Onsager's bound for 82 line charges in a round harmonic trap

82 classical line charges (or point vortices) move in a plane: 40 of kind A (charge q = 1, stiffness s = 1), 30 of kind B (charge q = 3, stiffness s = 3), 6 of kind C (charge q = 2, stiffness s = 4) and 6 of kind D (charge q = 3, stiffness s = 6). A pair at distance r has the energy −qq′ ln r, and the trap gives each particle qsρ²/2, where ρ is its distance from the centre. Enclose the lowest energy E₀.

Bounds are rounded outwards (lower ones down, upper ones up). Percentage gaps come from the printed bounds.

Onsager's idea is to smear each charge over a disc of radius a. By Newton's theorem that can only lower the repulsions, and it adds the self-energy q²(1/8 − ½ ln a). The result is a charged fluid, whose energy is convex in its density, so it can't lie below the fluid's equilibrium.

The fluid. A layer that encloses the charge y balances at ρ² = y/s, and adds (y/2)(1 − ln(y/s)) per unit charge, whose integral is y²(3/8 − ¼ ln(y/s)). Stiffer kinds lie inside, with empty gaps between them.
kind | y | ρ | energy
D | 0 to 18 | 0 to 1.732 | 32.512
C | 18 to 30 | 2.121 to 2.739 | −115.523
B | 30 to 120 | 3.162 to 6.325 | −7699.384
A | 120 to 160 | 10.954 to 12.649 | −11046.142
The total is −18828.537.

Smearing also raises a particle's trap energy by (1/4)qsa². The two costs are least at a² = q/s, when the disc has the fluid's density, and then total q²(3/8 − ½ ln a). The table uses the unrounded a.
kind | a | cost each | cost in all
A | 1 | 0.375 | 15.000
B | 1 | 3.375 | 101.250
C | 0.7071 | 2.19315 | 13.159
D | 0.7071 | 4.93458 | 29.607
Subtracting 159.016 gives E₀ ≥ −18987.56.

The best of 300 numerical descents gives −18987.56 ≤ E₀ ≤ −18981.35. Its particles lie at these ρ:
kind | fluid | crystal | 2a | median distance to the nearest particle of any kind
A | 10.95–12.65 | 40 at 11.81 | 2.00 | 1.85
B | 3.16–6.32 | 12 at 3.78–4.04, 18 at 5.47–5.58 | 2.00 | 1.71
C | 2.12–2.74 | 6 at 2.38–2.41 | 1.41 | 1.50
D | 0.00–1.73 | 1 at 0.11, 5 at 1.16–1.33 | 1.41 | 1.25

Overlapping discs account for 4.4% of the gap (uncertified, from unrounded values): 40 AA pairs within 2.00, the closest at 1.85 (0.1%); 38 BB pairs within 2.00, the closest at 1.61 (3.8%); 4 BC pairs within 1.71, the closest at 1.68 (under 0.1%); 2 CD pairs within 1.41, the closest at 1.34 (under 0.1%) and 5 DD pairs within 1.41, the closest at 1.22 (0.5%). The rest is the smeared crystal's energy above the fluid's. Relative to Σq² = 388, the gap is 1.6%. Other shapes, each at its best size, do no better:
smearing | lower bound | gap
hollow rings | −19006.3 | 6.4%
Gaussian clouds | −18995.1 | 3.5%
discs of one radius, 0.912 | −18991.9 | 2.7%